An electron in a fourfold-symmetric island with 9 facets

In nm, the crystal is cut out by z ≥ 0, x + y ≤ 5 and x + z ≤ 5, with their images under x → −x, y → −y and x ↔ y. Bound the lowest eigenvalue λ of the continuum −∇² with hard walls, and the confinement energy 38.1λ/m meV for an effective mass of m = 0.067 electron masses.

Bounds are rounded outwards (lower ones down, upper ones up). Gaps, percentages and energies in meV come from the printed bounds.

facet | copies | corners | area | distance from (0, 0, 2) | copies×area/distance
z = 0 | 1 | (0, −5, 0), (5, 0, 0), (0, 5, 0), (−5, 0, 0) | 50 | 2 | 25
x + y = 5 | 4 | (5, 0, 0), (0, 5, 0), (5/2, 5/2, 5/2) | 25√2/4 | 5√2/2 | 10
x + z = 5 | 4 | (5, 0, 0), (5/2, 5/2, 5/2), (0, 0, 5), (5/2, −5/2, 5/2) | 25√2/2 | 3√2/2 | 100/3

The volume is 100/3 + 125/3 + 50 = 125, and a ball of that volume has a lower level (Faber–Krahn), so λ ≥ 1.025. A trial state that is constant on scaled copies of the surface gives λ ≤ π²Σ(area/distance)/(3×volume) ≈ π²×68.333/(3×125.00), at most 1.799.

The section at height z has the area S = 50 − 4z² for 0 ≤ z ≤ 5/2 and 100 − 40z + 4z² for 5/2 ≤ z ≤ 5. By Faber–Krahn in the plane it costs at least V = (2.4048255…)²π/S, so the lowest level of −f″ + Vf is a lower bound. With each slab's least V, integrate −f″ + Vf = 1.15f downwards from f(5) = 0:

down to z | largest S | V ≥ | −f′/f
4.75 | 0.2500 | 72.6 | 8.70
4.5 | 1.000 | 18.1 | 4.51
4.25 | 2.250 | 8.07 | 3.03
4 | 4.000 | 4.54 | 2.24
3.75 | 6.250 | 2.90 | 1.73
3.5 | 9.000 | 2.01 | 1.36
3.25 | 12.25 | 1.48 | 1.08
3 | 16.00 | 1.13 | 0.845
2.75 | 20.25 | 0.897 | 0.645
2.5 | 25.00 | 0.726 | 0.463
2.25 | 29.75 | 0.610 | 0.292
2 | 34.00 | 0.534 | 0.127
1.75 | 37.75 | 0.481 | −0.042
1.5 | 41.00 | 0.443 | −0.223
1.25 | 43.75 | 0.415 | −0.435
1 | 46.00 | 0.394 | −0.705
0.75 | 47.75 | 0.380 | −1.10
0.5 | 49.00 | 0.370 | −1.79
0.25 | 49.75 | 0.365 | −3.67
0 | 50.00 | 0.363 | −57

With no node, λ ≥ 1.15. Among states even under x → −x and y → −y, Liu's Crouzeix–Raviart bound (8452 faces) puts the first two levels above 1.26 and 2.56. Given the second, Lehmann–Goerisch turns each Ritz upper bound into a lower one, here with polynomials on 46 tetrahedra:

degree | functions | lower | upper | gap/upper | time
2 | 54 | 1.336 | 1.428 | 6.4% | 10 ms
3 | 190 | 1.3824 | 1.3849 | 0.18% | 20 ms
4 | 460 | 1.38364 | 1.38390 | 0.019% | 50 ms
6 | 1586 | 1.383782 | 1.383808 | 0.0019% | 0.3 s

With 1.383782 ≤ λ ≤ 1.383808, the energy is 786.896 to 786.912 meV, of which Faber–Krahn proves 74% and the slices 83%. The lowest level that is odd under x → −x lies in [2.3271, 2.3284], by the same method, so it is 536.40 to 537.17 meV higher.